Anticommuting sets for an Ising–XXZ model on a strip of three triangles

Each site has a spin ½ with Pauli matrices X, Y, Z, and a string is a product of these. Enclose the lowest eigenvalue E₀ of
  (a) H = 3Z₁Z₂ − 3Z₁Z₃ − Z₂Z₃ − Z₂Z₄ − Z₃Z₄ − 3Z₃Z₅ + 3Z₄Z₅ + 2X₂X₃ + 2Y₂Y₃ + 2X₄X₅ + 2Y₄Y₅
  (b) H = Z₁Z₂ + Z₁Z₃ − 2Z₂Z₃ − 2Z₂Z₄ − 2Z₃Z₄ + Z₃Z₅ + Z₄Z₅ + 2X₁X₂ + 2Y₁Y₂ + X₃X₅ + Y₃Y₅

Bounds are rounded outwards (lower ones down, upper ones up). Percentages come from the rounded numbers as printed.

(a) Giving each term its own lowest eigenvalue, E₀ ≥ −23. These terms anticommute:
  Z₁Z₂ with X₂X₃, Y₂Y₃
  Z₁Z₃ with X₂X₃, Y₂Y₃
  Z₂Z₄ with X₂X₃, Y₂Y₃, X₄X₅, Y₄Y₅
  Z₃Z₄ with X₂X₃, Y₂Y₃, X₄X₅, Y₄Y₅
  Z₃Z₅ with X₂X₃, Y₂Y₃, X₄X₅, Y₄Y₅
A sum Σ aP of mutually anticommuting strings squares to Σ a², so it is at least −√(Σ a²). Splitting the terms into such groups,
  3Z₁Z₂ + 2X₂X₃ ≥ −√(9 + 4) = −√13
  −3Z₁Z₃ + 2Y₂Y₃ ≥ −√(9 + 4) = −√13
  −Z₃Z₄ + 2X₄X₅ ≥ −√(1 + 4) = −√5
  −3Z₃Z₅ + 2Y₄Y₅ ≥ −√(9 + 4) = −√13
  −Z₂Z₃ − Z₂Z₄ + 3Z₄Z₅ ≥ −5 (term by term)
and E₀ ≥ −5 − √5 − 3√13 ≥ −18.0528.

Putting a = ⟨P⟩ gives Σ⟨P⟩² ≤ 1 on any such set. These inequalities can be added with weights, even where the sets overlap. The weighted sets
  6 × {Z₁Z₃, X₂X₃}
  2 × {Z₂Z₃}
  6 × {Z₁Z₂, Y₂Y₃}
  2 × {Z₂Z₄, X₄X₅}
  2 × {Z₃Z₄, X₄X₅}
  1 × {Z₃Z₅, X₄X₅}
  5 × {Z₄Z₅}
  5 × {Z₃Z₅, Y₄Y₅}
add up to 6⟨Z₁Z₂⟩² + 6⟨Z₁Z₃⟩² + 2⟨Z₂Z₃⟩² + 2⟨Z₂Z₄⟩² + 2⟨Z₃Z₄⟩² + 6⟨Z₃Z₅⟩² + 5⟨Z₄Z₅⟩² + 6⟨X₂X₃⟩² + 6⟨Y₂Y₃⟩² + 5⟨X₄X₅⟩² + 5⟨Y₄Y₅⟩² ≤ 29. By Cauchy–Schwarz, with each squared coupling divided by its coefficient in that sum,
  ⟨H⟩² ≤ 29·(9/6 + 9/6 + 1/2 + 1/2 + 1/2 + 9/6 + 9/5 + 4/6 + 4/6 + 4/5 + 4/5) = 4669/15,
so E₀ ≥ −17.6428.

For an upper bound, take these blocks side by side (unnormalized, with Z = 1 on ↑):
  4|↓↑↓⟩ − |↓↓↑⟩ on sites 1, 2 and 3, with ⟨Z₂⟩ = ⟨Z₁Z₃⟩ = 15/17, ⟨Z₃⟩ = ⟨Z₁Z₂⟩ = −15/17, ⟨X₂X₃⟩ = ⟨Y₂Y₃⟩ = −8/17, ⟨Z₂Z₃⟩ = −1
  2|↑↓⟩ − |↓↑⟩ on sites 4 and 5, with ⟨Z₄⟩ = 3/5, ⟨Z₅⟩ = −3/5, ⟨X₄X₅⟩ = ⟨Y₄Y₅⟩ = −4/5, ⟨Z₄Z₅⟩ = −1
A term's mean is the product of its parts' means in the blocks. This gives ⟨H⟩ = 3·(−15/17) − 3·(15/17) + 1 − (15/17)·(3/5) − (−15/17)·(3/5) − 3·(−15/17)·(−3/5) + 3·(−1) + 2·(−8/17) + 2·(−8/17) + 2·(−4/5) + 2·(−4/5) = −1187/85 ≤ −13.9647.

Hence −17.6428 ≤ E₀ ≤ −13.9647, a gap of 26% of the trial energy's depth below the spectrum's mean (at 0). Numerically (uncertified) E₀ ≈ −14.0416, so the lower bound has 98% of the slack.

(b) Term by term, E₀ ≥ −16. These terms anticommute:
  Z₁Z₃ with X₁X₂, Y₁Y₂, X₃X₅, Y₃Y₅
  Z₂Z₃ with X₁X₂, Y₁Y₂, X₃X₅, Y₃Y₅
  Z₂Z₄ with X₁X₂, Y₁Y₂
  Z₃Z₄ with X₃X₅, Y₃Y₅
  Z₄Z₅ with X₃X₅, Y₃Y₅
Grouping the terms,
  2X₁X₂ − 2Z₂Z₃ ≥ −√(4 + 4) = −2√2
  2Y₁Y₂ − 2Z₂Z₄ ≥ −√(4 + 4) = −2√2
  −2Z₃Z₄ + X₃X₅ ≥ −√(4 + 1) = −√5
  Z₄Z₅ + Y₃Y₅ ≥ −√(1 + 1) = −√2
  Z₁Z₂ + Z₁Z₃ + Z₃Z₅ ≥ −3 (term by term)
and E₀ ≥ −3 − 5√2 − √5 ≥ −12.3072.

The weighted sets
  3 × {Z₁Z₂}
  4 × {Z₁Z₃, Y₁Y₂}
  8 × {Z₂Z₃, X₁X₂}
  2 × {Z₂Z₄, X₁X₂}
  6 × {Z₂Z₄, Y₁Y₂}
  6 × {Z₃Z₄, X₃X₅}
  3 × {Z₃Z₅}
  2 × {Z₃Z₄, Y₃Y₅}
  4 × {Z₄Z₅, Y₃Y₅}
add up to 3⟨Z₁Z₂⟩² + 4⟨Z₁Z₃⟩² + 8⟨Z₂Z₃⟩² + 8⟨Z₂Z₄⟩² + 8⟨Z₃Z₄⟩² + 3⟨Z₃Z₅⟩² + 4⟨Z₄Z₅⟩² + 10⟨X₁X₂⟩² + 10⟨Y₁Y₂⟩² + 6⟨X₃X₅⟩² + 6⟨Y₃Y₅⟩² ≤ 38. By Cauchy–Schwarz,
  ⟨H⟩² ≤ 38·(1/3 + 1/4 + 4/8 + 4/8 + 4/8 + 1/3 + 1/4 + 4/10 + 4/10 + 1/6 + 1/6) = 722/5,
so E₀ ≥ −19√10/5 ≥ −12.0167.

For an upper bound, take these blocks side by side:
  |↑↓↑⟩ − 3|↓↑↑⟩ on sites 1, 2 and 4, with ⟨Z₁⟩ = −4/5, ⟨Z₂⟩ = ⟨Z₂Z₄⟩ = 4/5, ⟨Z₄⟩ = 1, ⟨X₁X₂⟩ = ⟨Y₁Y₂⟩ = −3/5, ⟨Z₁Z₂⟩ = −1
  5|↑↓⟩ − |↓↑⟩ on sites 3 and 5, with ⟨Z₃⟩ = 12/13, ⟨Z₅⟩ = −12/13, ⟨X₃X₅⟩ = ⟨Y₃Y₅⟩ = −5/13, ⟨Z₃Z₅⟩ = −1
This gives ⟨H⟩ = −1 + (−4/5)·(12/13) − 2·(4/5)·(12/13) − 2·(4/5) − 2·(12/13) − 1 − 12/13 + 2·(−3/5) + 2·(−3/5) − 5/13 − 5/13 = −764/65 ≤ −11.7538.

Hence −12.0167 ≤ E₀ ≤ −11.7538, a gap of 2.2% of the trial energy's depth below the spectrum's mean (at 0). Numerically E₀ ≈ −11.7994, so the lower bound has 83% of the slack.